Five strictly correlated electrons in an exponential cloud

In continuous three-dimensional space, five electrons have a density ρ ∝ exp(−2r). Pairs at distance d repel with w = 1/d. V is the least mean repulsion of any plan, a joint distribution of the 5 positions with density ρ.

Bounds on V are rounded outwards (lower ones down, upper ones up), and percentages come from the printed numbers.

A first bound uses only ∫r²ρ = 5·3 = 15. As Σ_{i<j} d² = 5Σ|r_i|² − |Σr_i|², the mean d² of the 10 pairs is at most (1/2)·15 = 7.5, and since w is falling and convex in d², V is at least 10 times w at that d²: V ≥ 3.65.

Upper bounds. The mean number N(r) within r is 1, 2, … at r = 0.768, 1.14, 1.55, 2.14. Cut ρ into 2000 thin shells of equal weight, deal them into 400 equally likely configurations, optimize each one's angles and rotate it at random. Placing electrons at N(r) = t, 1 + t, 2 + t, … for 0 < t < 1 gives V ≤ 4.57944, the zigzag t, 2 − t, 2 + t, 4 − t, 4 + t gives 4.52242, and annealing the deal gives 4.51449 (4 s).

Lower bounds. Suppose w ≥ g = u(r) + u(r′) + Σ_{l≤L} K_l(r, r′) P_l(cos θ) at all radii and mutual angles θ, where each kernel K_l is positive semidefinite. Summed over all pairs and self-pairs, its term is a sum of squared multipole moments, which average at least those of ρ (zero for l > 0). So V ≥ 4∫ρu + ½∬ρρK₀ − ½Σ∫ρK_l(r, r). A semidefinite program finds g in 18 radial splines, and interval arithmetic checks it everywhere, lowering it slightly where needed. Gaps to the best plan are relative to its repulsion:
L | unknowns | V ≥ | gap | time | g at r = r′ = 1.3
0 | 171 | 3.79030 | 16% | 5 s | 0.385
1 | 342 | 4.51310 | 0.031% | 5 s | 0.534 + 0.191 cos θ
2 | 513 | 4.51410 | 0.0086% | 5 s | 0.543 + 0.203 cos θ + 0.014 P₂
3 | 684 | no gain | 0.0086% | 6 s | 0.543 + 0.203 cos θ + 0.014 P₂
4 | 855 | no gain | 0.0086% | 6 s | 0.543 + 0.203 cos θ + 0.014 P₂
Terms of g under 0.0005 in size are left out.

So 4.51410 ≤ V ≤ 4.51449. What follows is uncertified.

The bound's derivative approximates the Kantorovich potential v = δV/δρ; a trap −v would balance the repulsion. The last three columns are averages over the best plan, for an electron at r and for the count within r:
r | N(r) | ρ | v − v(3.3) | r² × outward force | distance to nearest neighbour | count's variance
0.37 | 0.20 | 0.76 | 1.80 | 0.08 | 1.4 | 0.16
0.6 | 0.60 | 0.48 | 1.64 | 0.28 | 1.4 | 0.24
0.8 | 1.08 | 0.32 | 1.47 | 0.55 | 1.4 | 0.25
0.98 | 1.56 | 0.22 | 1.31 | 0.84 | 1.5 | 0.34
1.2 | 2.15 | 0.14 | 1.12 | 1.21 | 1.5 | 0.47
1.3 | 2.41 | 0.12 | 1.04 | 1.37 | 1.5 | 0.41
1.5 | 2.88 | 0.079 | 0.884 | 1.68 | 1.7 | 0.27
1.8 | 3.49 | 0.043 | 0.675 | 2.10 | 1.9 | 0.27
2.1 | 3.95 | 0.024 | 0.495 | 2.44 | 2.1 | 0.17
2.5 | 4.38 | 0.011 | 0.295 | 2.80 | 2.3 | 0.23
3.3 | 4.80 | 0.0022 | 0 | 3.28 | 3.0 | 0.16

How closely the rounded series for g follow w at r = r′ = 1.3:
θ | w | L = 1 | L = 2
15° | 2.947 | 0.718 | 0.752
30° | 1.486 | 0.699 | 0.728
45° | 1.005 | 0.669 | 0.690
60° | 0.769 | 0.630 | 0.643
75° | 0.632 | 0.583 | 0.590
90° | 0.544 | 0.534 | 0.536
105° | 0.485 | 0.485 | 0.485
120° | 0.444 | 0.439 | 0.440
150° | 0.398 | 0.369 | 0.376
180° | 0.385 | 0.343 | 0.354

Each program's dual is a relaxed pair distribution. In any plan 5 + 2⟨Σ_{i<j} P_l(cos θ)⟩ is a mean square, but these distributions need to keep it nonnegative only for l ≤ L:
l | L = 1 | L = 2 | plan
1 | 0.4 | 0.3 | 0.3
2 | −0.2 | 0.5 | 0.5
3 | 9 | 8 | 8
4 | 7 | 6 | 6
5 | 1.8 | 2.9 | 2.8
6 | 6 | 6 | 5

Some of the plan's configurations, as radii and angles from the outermost, with their repulsion before rounding:
2.1 at 0°, 2.0 at 124°, 1.4 at 108°, 1.3 at 105°, 0.28 at 58°: repulsion 4.58
3.0 at 0°, 1.5 at 120°, 1.5 at 120°, 1.1 at 100°, 0.44 at 32°: repulsion 4.51
3.5 at 0°, 1.6 at 136°, 1.1 at 102°, 1.1 at 102°, 0.55 at 37°: repulsion 4.46
2.3 at 0°, 2.2 at 139°, 1.4 at 111°, 0.73 at 86°, 0.64 at 82°: repulsion 4.55
3.4 at 0°, 1.5 at 128°, 1.5 at 125°, 0.75 at 70°, 0.73 at 68°: repulsion 4.47